Density-matrix bounds for HBeBr as the Be–Br bond stretches, (8e, 8o)

The model geometry is linear, with these bond lengths in Å: Be–Br 1.97; Be–H 1.33. From there Be–Br is set to r = 1.7, 1.97, 2.4, 2.9, 3.3, 3.9 and 4.9 Å, the pieces moving rigidly. At each point H is the Coulomb Hamiltonian of 8 electrons in the 8 natural orbitals of a ¹A₁ CASSCF/cc-pVDZ solution, with 16 inner orbitals (9 a₁, 1 a₂, 3 b₁, 3 b₂) kept full. This finite model is defined by its integrals in double precision, and its lower bounds say nothing about the continuum.

Orbitals at 1.97 Å (C2v labels; main atomic weights; outer means beyond the valence shells):
1 (b₁), 2 (b₂): Br 4pπ
3 (a₁): σ(Be–H); H 1s 66%, Be 2s 26%
4 (a₁): σ on Br; Br 4p 84%
5 (a₁): σ*(Be–Br, Be–H); Be 2s 40%, H 1s 15%, non-valence 34%
6 (b₁), 7 (b₂): outer Br dπ
8 (a₁): σ*(Be–H); Be 2p 45%, H 1s 15%, non-valence 31%

E(r) is H's lowest singlet eigenvalue, in millihartree (mEh) from −2587.668 hartree. The correlation energy will mean its depth below the restricted Hartree–Fock solution of H that is reached from Φ, the closed-shell determinant of these orbitals with most weight in that state. How do the lower bounds hold up along this path, and do MP2 or coupled cluster fall below them?

Energy bounds are rounded outwards (lower ones down, upper ones up), and MP2, CCSD and CCSD(T) energies towards E. The bounds' gaps, and the percentages that follow, come from the printed numbers.

⟨H⟩ is linear in the one- and two-electron density matrices (the moments), so its minimum under conditions that every state obeys is a lower bound, here certified in interval arithmetic. The minimizing moments are called the optimum. With annihilators a, occupations n = a†a and their total N, ⟨B†B⟩ ≥ 0 for any linear combination B of monomials aa (D), a†a† (Q) or a†a (G). For aaa (T1) or a†aa (T2), the three-electron terms cancel in ⟨B†B + BB†⟩ ≥ 0. The moments are spin-invariant, and obey the sum rules ⟨X(N − 8)⟩ = ⟨XS_z⟩ = 0 for X = 1 or a†a.

Full CI gives the trial state Ψ (¹A₁), which is numerically exact, so the gaps below are the lower bounds' own slack.
r | natural occupations | weight of Φ | correlation energy | E ≤
1.7 Å | 1.98 1.98 1.98 1.97 0.02 0.02 0.02 0.02 | 0.96 | 60.5 | −28.071
1.97 Å | 1.99 1.99 1.98 1.97 0.02 0.02 0.02 0.02 | 0.96 | 60.2 | −60.521
2.4 Å | 1.99 1.99 1.98 1.97 0.03 0.02 0.02 0.02 | 0.96 | 59.1 | −26.605
2.9 Å | 1.99 1.99 1.98 1.96 0.04 0.02 0.01 0.01 | 0.96 | 58.4 | 34.221
3.3 Å | 1.99 1.99 1.98 1.92 0.09 0.02 0.01 0.01 | 0.94 | 60.1 | 75.189
3.9 Å | 1.99 1.99 1.98 1.66 0.34 0.02 0.01 0.01 | 0.82 | 75.8 | 111.900
4.9 Å | 1.99 1.99 1.98 1.20 0.80 0.02 0.01 0.01 | 0.59 | 121 | 127.085

Lower bounds, with each gap as a share of the correlation energy:
r | DQ | DQG | DQG+T1 | DQG+T1+T2
1.7 Å | −260 (383%) | −32.96 (8.1%) | −28.917 (1.4%) | −28.149 (0.13%)
1.97 Å | −288 (378%) | −65.14 (7.7%) | −61.358 (1.4%) | −60.600 (0.13%)
2.4 Å | −241 (363%) | −31.01 (7.5%) | −27.494 (1.5%) | −26.671 (0.11%)
2.9 Å | −167 (345%) | 29.56 (8.0%) | 33.164 (1.8%) | 34.167 (0.092%)
3.3 Å | −113.8 (314%) | 69.91 (8.8%) | 73.764 (2.4%) | 75.141 (0.080%)
3.9 Å | −229 (450%) | 106.58 (7.0%) | 110.345 (2.1%) | 111.844 (0.074%)
4.9 Å | −364 (406%) | 119.97 (5.9%) | 124.74 (1.9%) | 127.033 (0.043%)
mean seconds | 0.1 | 0.2 | 0.4 | 2.4

Next is the DQG optimum, uncertified. An eigenvalue is the least value of a condition's mean square over B with coefficients of norm 1 (– if above −10⁻⁵). At 4.9 Å another singlet is so close that the optimum may resemble a mixture of states.
r | DQG gap | largest difference from Ψ's occupations | T1 eigenvalue | T2 eigenvalue | gap closed by T1
1.7 Å | 4.889 | 0.0050 | −0.0054 | −0.0080 | 83%
1.97 Å | 4.619 | 0.0049 | −0.0052 | −0.0076 | 82%
2.4 Å | 4.405 | 0.0047 | −0.0049 | −0.0069 | 80%
2.9 Å | 4.661 | 0.0071 | −0.0045 | −0.0063 | 77%
3.3 Å | 5.279 | 0.013 | −0.0044 | −0.0070 | 73%
3.9 Å | 5.32 | 0.024 | −0.0065 | −0.0097 | 71%
4.9 Å | 7.115 | 0.43 | −0.0075 | −0.0090 | 67%

At 1.97 Å, Ψ has the leading weights |22220000⟩ 0.962, |22021001⟩ 0.0044, |12211100⟩ 0.0035 (digits are occupations of that point's natural orbitals, in order). The DQG optimum violates T1, for example on orbitals 1, 2 [Br 4pπ] and 6, 7 [outer Br dπ]. Take B₁ = a₆↑a₂↓a₂↑ and B₂ = a₇↓a₂↑a₁↑ (braces are anticommutators).
rounded mean of | Ψ | DQG
{B₁†, B₁} = n₂↑n₂↓n₆↑ + (1−n₂↑)(1−n₂↓)(1−n₆↑) = 1 − n₂↑ − n₂↓ − n₆↑ + n₂↑n₂↓ + n₂↑n₆↑ + n₂↓n₆↑ | 0.0099 | 0.0090
{B₂†, B₂} = n₁↑n₂↑n₇↓ + (1−n₁↑)(1−n₂↑)(1−n₇↓) | 0.0060 | 0.0016
{B₁†, B₂} = −[n₂↑ + (1−n₂↑)]a†₂↓a†₆↑a₇↓a₁↑ = −a†₂↓a†₆↑a₇↓a₁↑ | 0.0049 | 0.0061
In the last column the cross term's size exceeds the Cauchy–Schwarz limit √(0.0090×0.0016) = 0.0038. For B = B₁ − 2B₂, ⟨B†B + BB†⟩ = 0.0090 + 4×0.0016 − 4×0.0061 = −0.0090, against 0.0143 in Ψ. Alone, this 2×2 block gives E ≥ −64.93, closing 4.5% of the gap.

That optimum also violates T2, for example on orbitals 1 [Br 4pπ], 4 [σ on Br], 5 [σ*(Be–Br, Be–H)] and 6 [outer Br dπ]. Take B₁ = a†₆↓a₆↑a₄↑ and B₂ = a†₅↓a₆↑a₁↑.
rounded mean of | Ψ | DQG
{B₁†, B₁} = n₄↑n₆↑(1−n₆↓) + (1−n₄↑)(1−n₆↑)n₆↓ = n₆↓ + n₄↑n₆↑ − n₄↑n₆↓ − n₆↑n₆↓ | 0.0040 | 0.0029
{B₂†, B₂} = n₁↑(1−n₅↓)n₆↑ + (1−n₁↑)n₅↓(1−n₆↑) | 0.0026 | −0.0003
{B₁†, B₂} = −[n₆↑ + (1−n₆↑)]a†₄↑a†₅↓a₆↓a₁↑ = −a†₄↑a†₅↓a₆↓a₁↑ | 0.0019 | 0.0031
The last column's −0.0003 for B₂ is already impossible, and the cross term makes it worse. For B = B₁ − B₂, ⟨B†B + BB†⟩ = 0.0029 − 0.0003 − 2×0.0031 = −0.0036, against 0.0028 in Ψ. Alone, this 2×2 block gives E ≥ −65.05, closing 1.9% of the gap.

At 4.9 Å, where the DQG gap is largest in mEh, Ψ has the leading weights |22220000⟩ 0.590, |22202000⟩ 0.394, |22020200⟩ 0.0040. The DQG optimum violates T2, for example on orbitals 1 [Br 4pπ] and 7 [outer Br dπ]. For B = a†₇↓a₇↑a₁↑, {B†, B} = n₁↑n₇↑(1−n₇↓) + (1−n₁↑)(1−n₇↑)n₇↓ = n₇↓ + n₁↑n₇↑ − n₁↑n₇↓ − n₇↑n₇↓ has the rounded mean 0.000 in Ψ, but −0.003 in that optimum. Alone, this inequality gives E ≥ 120.59, closing 8.7% of the gap.

That optimum also violates T1, for example on orbitals 3 [σ(Be–H)], 5 [σ*(Be–Br)] and 6 [σ*(Be–H)]. For B = a₆↑a₅↑a₃↑, {B†, B} = n₃↑n₅↑n₆↑ + (1−n₃↑)(1−n₅↑)(1−n₆↑) = 1 − n₃↑ − n₅↑ − n₆↑ + n₃↑n₅↑ + n₃↑n₆↑ + n₅↑n₆↑ has the rounded mean 0.000 in Ψ, but −0.006 in that optimum. Alone, this inequality gives E ≥ 120.23, closing 3.7% of the gap.

MP2, CCSD (iterated from the CISD amplitudes) and CCSD(T) are floating-point values for the same H, on the restricted Hartree–Fock solution that Φ relaxes to. A value below a lower bound is marked with the first rung that shows it. Unmarked values lie above E.
r | HOMO–LUMO gap (hartree) | MP2 | CCSD | CCSD(T)
1.7 Å | 0.91 | −17.1 | −27.935 | −27.951
1.97 Å | 0.87 | −49.8 | −60.372 | −60.398
2.4 Å | 0.73 | −16.1 | −26.426 | −26.477
2.9 Å | 0.58 | 45.1 | 34.46 | 34.363
3.3 Å | 0.41 | 89.3 | 75.70 | 75.361
3.9 Å | 0.25 | 141.4 | 112.86 | 111.56 < DQG+T1+T2
4.9 Å | 0.15 | 181.1 | 128.07 | 125.92 < DQG+T1+T2
CCSD(T) is below this H's exact energy at 3.9 Å and 4.9 Å, at 4.9 Å by at least 127.033 − 125.92 = 1.113 mEh (0.92% of the correlation energy).

One point's lower bound and another's upper bound enclose E(4.9 Å) − E(1.97 Å), which the trial energies put at 187.606.
conditions | at least | at most | width over that
DQG | 119.97 − (−60.521) = 180.491 | 127.085 − (−65.14) = 192.225 | 6.3%
DQG+T1 | 124.74 − (−60.521) = 185.261 | 127.085 − (−61.358) = 188.443 | 1.7%
DQG+T1+T2 | 127.033 − (−60.521) = 187.554 | 127.085 − (−60.600) = 187.685 | 0.070%
DQG proves that 1.97 Å is the lowest of these points in this orbital space, whereas DQ cannot rule out 1.7 Å, 2.4 Å, 2.9 Å, 3.3 Å, 3.9 Å or 4.9 Å.